Delsarte–Yudin bounds for 71 particles on the sphere S³ with the Gaussian core exp(−8r²)

N = 71 classical particles lie on the unit sphere in ℝ⁴, and r is the chord between two. The energy E sums exp(−8r²) over all 2485 pairs, and E₀ is its minimum.

Bounds are rounded outwards (lower ones down, upper ones up). Gaps come from the printed bounds, and shares of the gap are rounded so that they add up.

With t = x·y = 1 − r²/2, a pair has f(t) = exp(16t − 16). The zonal polynomials of S³ are P₁ = t, P₂ = (4t² − 1)/3, P₃ = 2t³ − t, P₄ = (16t⁴ − 12t² + 1)/5, P₅ = (16t⁵ − 16t³ + 3t)/3, P₆ = (64t⁶ − 80t⁴ + 24t² − 1)/7, … By the addition theorem, each structure factor S_k = 1 + (2/71) Σ_pairs P_k(t) is a sum of squares. For h = Σ c_k P_k,
E = 2520.5 c₀ − 35.5 h(1) + Σ_pairs (f − h) + 35.5 Σ_(k≥1) c_k S_k,
so E₀ ≥ 2520.5 c₀ − 35.5 h(1) if h ≤ f and c₁, c₂, … ≥ 0.

Where should h touch f? The uniform moments are ⟨t^j⟩ = 0, 1/4, 0, 1/8, 0, 5/64, 0, 7/128, 0, … If S₁ to S_m vanished, a particle's 70 partners would have Σ t^j = 71⟨t^j⟩ − 1 = −1, 67/4, −1, 63/8, −1, 291/64, −1, 369/128, −1, … up to j = m. Rule m, the Gauss or Radau quadrature for these sums, puts w partners at each root t of a polynomial. As f's derivatives are nonnegative, its Hermite interpolant there is an h ≤ f. Each has c_k ≥ 0, and proves E₀ ≥ 35.5 Σ w f. The last column is the rule's own 1 + Σ w P_(m+1)(t), which no real configuration can make negative. All entries are calculated from the unrounded t and w.
m | polynomial | t (w) | f(t) | lower bound | S_(m+1)
1 | 70t + 1 | −0.014 (70) | 8.954×10⁻⁸ | 0.0002 | −22
2 | (t + 1)(92t − 21) | −1 (13.82), 0.228 (56.18) | 1.266×10⁻¹⁴, 4.339×10⁻⁶ | 0.008 | −24
3 | 88t² + 4t − 21 | −0.512 (34.4), 0.466 (35.6) | 3.128×10⁻¹¹, 0.0001957 | 0.24 | −12
4 | (t + 1)(126t² − 34t − 21) | −1 (4.85), −0.295 (38.32), 0.565 (26.83) | 1.266×10⁻¹⁴, 1.003×10⁻⁹, 0.0009474 | 0.90 | −13
5 | 114t³ + 12t² − 53t − 2 | −0.718 (16.79), −0.038 (34.23), 0.651 (18.98) | 1.146×10⁻¹², 6.173×10⁻⁸, 0.003738 | 2.51 | −7.3
6 | (t + 1)(816t³ − 186t² − 306t + 31) | −1 (2.19), −0.561 (22.07), 0.098 (30.41), 0.691 (15.33) | 1.266×10⁻¹⁴, 1.421×10⁻¹¹, 5.397×10⁻⁷, 0.007131 | 3.88 | −6.7
7 | 656t⁴ + 160t³ − 432t² − 60t + 31 | −0.824 (8.73), −0.361 (23.44), 0.221 (25.22), 0.720 (12.61) | 2.118×10⁻¹³, 3.497×10⁻¹⁰, 3.842×10⁻⁶, 0.01138 | 5.098 | −3.1
8 | (t + 1)(2480t⁴ − 32t³ − 1488t² + 12t + 93) | −1 (1.03), −0.725 (11.94), −0.262 (22.75), 0.271 (22.58), 0.730 (11.7) | 1.266×10⁻¹⁴, 1.027×10⁻¹², 1.702×10⁻⁹, 8.532×10⁻⁶, 0.01322 | 5.497 | −0.27
9 | 256t⁵ + 240t⁴ − 160t³ − 144t² + 12t + 9 | −0.975 (1.41), −0.711 (11.99), −0.254 (22.53), 0.273 (22.41), 0.730 (11.66) | 1.880×10⁻¹⁴, 1.290×10⁻¹², 1.925×10⁻⁹, 8.896×10⁻⁶, 0.01330 | 5.511 | 8.1
At m = 10, the rule has a root outside (−1, 1). Rule 9 has S₁₁ = 1.7, S₁₂ = −3.6, S₁₃ = 0.74, S₁₄ = 0.96, S₁₅ = 0.92.

For an explicit h of degree 5, round the nodes to −0.7, −0.7, −0.05, −0.05, 0.65, 0.65 (doubled where h is tangent). Calculated unrounded and shown to 5 decimals (or to one digit where that would give 0), f's divided differences are
order 0: 2×10⁻¹², 2×10⁻¹², 5×10⁻⁸, 5×10⁻⁸, 0.0037, 0.0037
order 1: 2×10⁻¹¹, 8×10⁻⁸, 8×10⁻⁷, 0.00528, 0.05917
order 2: 1×10⁻⁷, 1×10⁻⁶, 0.00755, 0.07698
order 3: 2×10⁻⁶, 0.00559, 0.09919
order 4: 0.00414, 0.06933
order 5: 0.04829
h = 2×10⁻¹² + (2×10⁻¹¹)(t + 0.7) + (1×10⁻⁷)(t + 0.7)² + (2×10⁻⁶)(t + 0.7)²(t + 0.05) + 0.00414(t + 0.7)²(t + 0.05)² + 0.04829(t + 0.7)²(t + 0.05)²(t − 0.65)
= −0.00003 − 0.00137t − 0.0147t² − 0.01033t³ + 0.04519t⁴ + 0.04829t⁵
= 0.00194 + 0.00856 P₁ + 0.01439 P₂ + 0.01898 P₃ + 0.01412 P₄ + 0.00905 P₅.
Here f − h = (t + 0.7)²(t + 0.05)²(t − 0.65)² f⁽⁶⁾(ξ)/720 ≥ 0, h(1) = 0.06704 and E₀ ≥ 2.5.

Rule 9 violates S₁₂ ≥ 0. Linear programs go further, with h ≤ f proved in interval arithmetic.
degree | k > 9 held at S_k ≈ 0 | nearest shells t (w) with w ≥ 0.01, uncertified | lower bound | next S_k ≤ −0.002 (k ≤ 28) | seconds
12 | 12 | −0.167 (14.92), 0.285 (21.31), 0.731 (11.53) | 5.556 | S₁₃ = −1.9 | 0.1
13 | 11, 12, 13 | −0.031 (8.64), 0.299 (19.7), 0.732 (11.43) | 5.584 | S₁₄ = −1.1 | 0.07
14 | 11, 12, 13, 14 | 0.048 (8.59), 0.312 (17.89), 0.733 (11.35) | 5.606 | S₁₅ = −0.74 | 0.08
15 | 11, 12, 13, 14, 15 | 0.094 (8.98), 0.321 (16.48), 0.733 (11.31) | 5.615 | S₁₉ = −1.1 | 0.1
28 | 11, 12, 13, 14, 15, 19, 23, 24 | 0.123 (8.89), 0.325 (15.61), 0.733 (11.3) | 5.618 | – | 0.2

The best of 1000 numerical descents has, numerically, 37 kinds of site, with t from −0.998 to 0.784. Its verified energy gives 5.618 ≤ E₀ ≤ 6.017. Relative to the upper bound, the gap is 100% at degree 1, 100% at 2, 96% at 3, 85% at 4, 58% at 5, 36% at 6, 15% at 7, 8.6% at 8, 8.4% at 9, 7.7% at 12, 7.2% at 13, 6.8% at 14, 6.7% at 15 and 6.6% at 28.

Of the remaining gap of 0.399, Σ (f − h) supplies 51.5% (all shares are uncertified, and from unrounded values). Here the trial's pairs are assigned to the relaxed optimum's nearest shell in t, for the first 7 of 9:
r | partners, relaxed | partners, trial | share of gap
0.731 | 11.3 | 11.52 | 45.1%
1.162 | 15.6 | 14.96 | 4.4%
1.324 | 8.89 | 9.94 | 0.1%
1.533 | 5.52 | 5.94 | under 0.1%
1.613 | 12.4 | 8.65 | under 0.1%
1.665 | 3.94 | 6.37 | under 0.1%
1.808 | 2.79 | 4.37 | under 0.1%
The S_k supply 48.5%, with 19.1% from those that the next table leaves out. Forbidding P_k at degree 28 adds the last column to the relative gap. A 0 means zero within the solvers' tolerance.
k | c_k | relaxed S_k | trial S_k | share of gap | loss
1 | 0.0214 | 0 | 0.00013 | under 0.1% | 93%
2 | 0.0390 | 0 | 0.0021 | 0.7% | 93%
7 | 0.0149 | 0 | 0.019 | 2.5% | 25%
8 | 0.00462 | 0 | 0.15 | 6.1% | 4.5%
9 | 0 | 0.81 | 2.0 | 0% | 0
10 | 0 | 6.9 | 4.3 | 0% | 0
11 | 0.00142 | 0 | 0.78 | 9.9% | 0.22%
12 | 0.00263 | 0 | 0.43 | 10.2% | 1.2%

No slack term can exceed the gap, so a ground state has every r ≥ 0.24 (by interval bounds on the last f − h; the trial's least is 0.657).